Is there a gap in a chain of 4 species with biased exchange?

Each site of an infinite chain has the states |0⟩, |1⟩, |2⟩, |3⟩, and H = Σhᵢ, where hᵢ acts on 2 consecutive sites as P₁ + P₂ + P₃ + P₄ + P₅ + P₆ + (1/2)P₇, with orthogonal projectors on
P₁: |01⟩ − 2|10⟩
P₂: |02⟩ − 4|20⟩
P₃: |03⟩ − 3|30⟩
P₄: |12⟩ − 4|21⟩
P₅: |13⟩ − 3|31⟩
P₆: |23⟩ − 2|32⟩
P₇: |11⟩
Bound Δ, the infimum of the positive spectrum over all finite defects and domain walls between zero-energy states.

All bounds are rounded outwards (lower ones down, upper ones up). The percentage width comes from the printed bounds, as does the percentage after “at least”, which is rounded down.

The moves conserve the counts N(1), N(2) and N(3). Up to period 3, the repeating patterns on which no term acts are 0, 2 and 3.

Upper bounds. H maps a finite defect in such patterns only to other shapes and positions of it, and any positive level among these is at least Δ (z is the Bloch phase per step, tried at ±1). A search of hundreds of defects for low levels gave these examples:
- …000 2 000… only hops, in steps of 1. On it 17H = 17 − 4z − 4z⁻¹. At z = 1 this is 9/17.
- …000 3 000… only hops, in steps of 1. On it 10H = 10 − 3z − 3z⁻¹. At z = 1 this is 2/5.
- …000 1 000… only hops, in steps of 1. On it 5H = 5 − 2z − 2z⁻¹. At z = 1 this is 1/5.

On 3 sites, h₁+h₂ splits the strings on which it acts into connected classes. Those with the lowest nonzero levels are:
001 010 100 (and 2 more with this spectrum): [[1,−2,0], [−2,5,−2], [0,−2,4]]/5, eigenvalues 0, 3/5, 7/5
003 030 300 (and 2 more with this spectrum): [[1,−3,0], [−3,10,−3], [0,−3,9]]/10, eigenvalues 0, 7/10, 13/10
011 101 110: [[7,−4,0], [−4,10,−4], [0,−4,13]]/10, characteristic polynomial (x − 1)(100x² − 200x + 59), eigenvalues (10 − √41)/10, 1, (10 + √41)/10
013 031 103 130 301 310: [[3,−3,−4,0,0,0], [−3,10,0,0,−3,0], [−4,0,9,−3,0,0], [0,0,−3,10,0,−3], [0,−3,0,0,11,−4], [0,0,0,−3,−4,17]]/10, eigenvalues 0, 7/10 (×2), 13/10 (×2), 2
112 121 211: [[19,−8,0], [−8,34,−8], [0,−8,49]]/34, characteristic polynomial (x − 1)(1156x² − 2312x + 803), eigenvalues (34 − √353)/34, 1, (34 + √353)/34
113 131 311: [[6,−3,0], [−3,10,−3], [0,−3,14]]/10, characteristic polynomial (x − 1)(50x² − 100x + 33), eigenvalues (10 − √34)/10, 1, (10 + √34)/10

A short certificate, checked exactly, is M = {h₁,h₂} + ΣᵢΣ_P aᵢ(P) g(P) Pᵢ ≥ 0, where h = Σg(P) P:
projector | g | a₁, a₂ | g − Σa
P₁ | 1 | 0.42, 0.39 | 0.19
P₂, P₃, P₄, P₆ | 1 | 0.4, 0.41 | 0.19
P₅ | 1 | 0.2, 0.61 | 0.19
P₇ | 1/2 | 0.08, 0.23 | 0.19
The anticommutators have total weight 1 at distance 1, as in H², and farther terms commute and have products ≥ 0. So the translates of M add up to at most H² − 0.19H, and Δ ≥ 0.19.

Lower bounds. Let εₘ be the least nonzero level of m consecutive terms with open ends. Terms more than 1 apart commute, so their products are ≥ 0, and ‖h‖ ≤ 1. Squaring the block and adding its translates, as Knabe did, then gives Δ ≥ (mεₘ − 1)/(m − 1). Gosset and Mozgunov's weights j(m + 1 − j) on the terms give (35/32)(ε₅ − 1/7) at m = 5. More flexibly, a semidefinite program makes Σᵢⱼhᵢhⱼ/(m − |i − j|) − γΣhᵢ/m + Y⊗1 − 1⊗Y ≥ 0 on the block, where Y acts on the excited states of m − 1 terms, within each class of strings that they connect. Over all translates Y cancels and only distant products are missing, so H² ≥ γH and Δ ≥ γ.
m | largest matrix | εₘ ≥ | in the class of | Knabe | Gosset–Mozgunov | unknowns in Y | γ | seconds
2 | 6 | 0.3596 | 011 | none | none | 7 | 0.19960 | 0.09
3 | 24 | 0.3014 | 0011 | none | 0.00194 | 106 | 0.199999 | 0.2
4 | 60 | 0.2711 | 00011 | 0.0281 | 0.0846 | – | not run | 0.08
5 | 180 | 0.2498 | 000113 | 0.0622 | 0.116 | – | not run | 0.3

What mattered at m = 3. Each version of that inequality is limited by a worst block state (uncertified), whose products at distance 0, 1, … add up to about the best γ, in units of its energy. With Y = 0 it has 17, 42, 41% of its energy on successive terms, whereas Y forces equal shares.
version | % of its energy in the leading parts of h | products by distance | γ
Y = 0 | P₇: 54, P₁: 46 | 0.728, −0.621, 0.0001 | 0.106
no products beyond distance 1 | P₆: 73, P₁: 27 | 1.000, −0.800 | 0.199999
full | P₆: 72, P₁: 28 | 1.000, −0.800, ≈0 | 0.199999

So 0.199999 ≤ Δ ≤ 1/5, a width of under 0.001% of the upper bound. The level ε₅ exceeds Δ by at least 24%.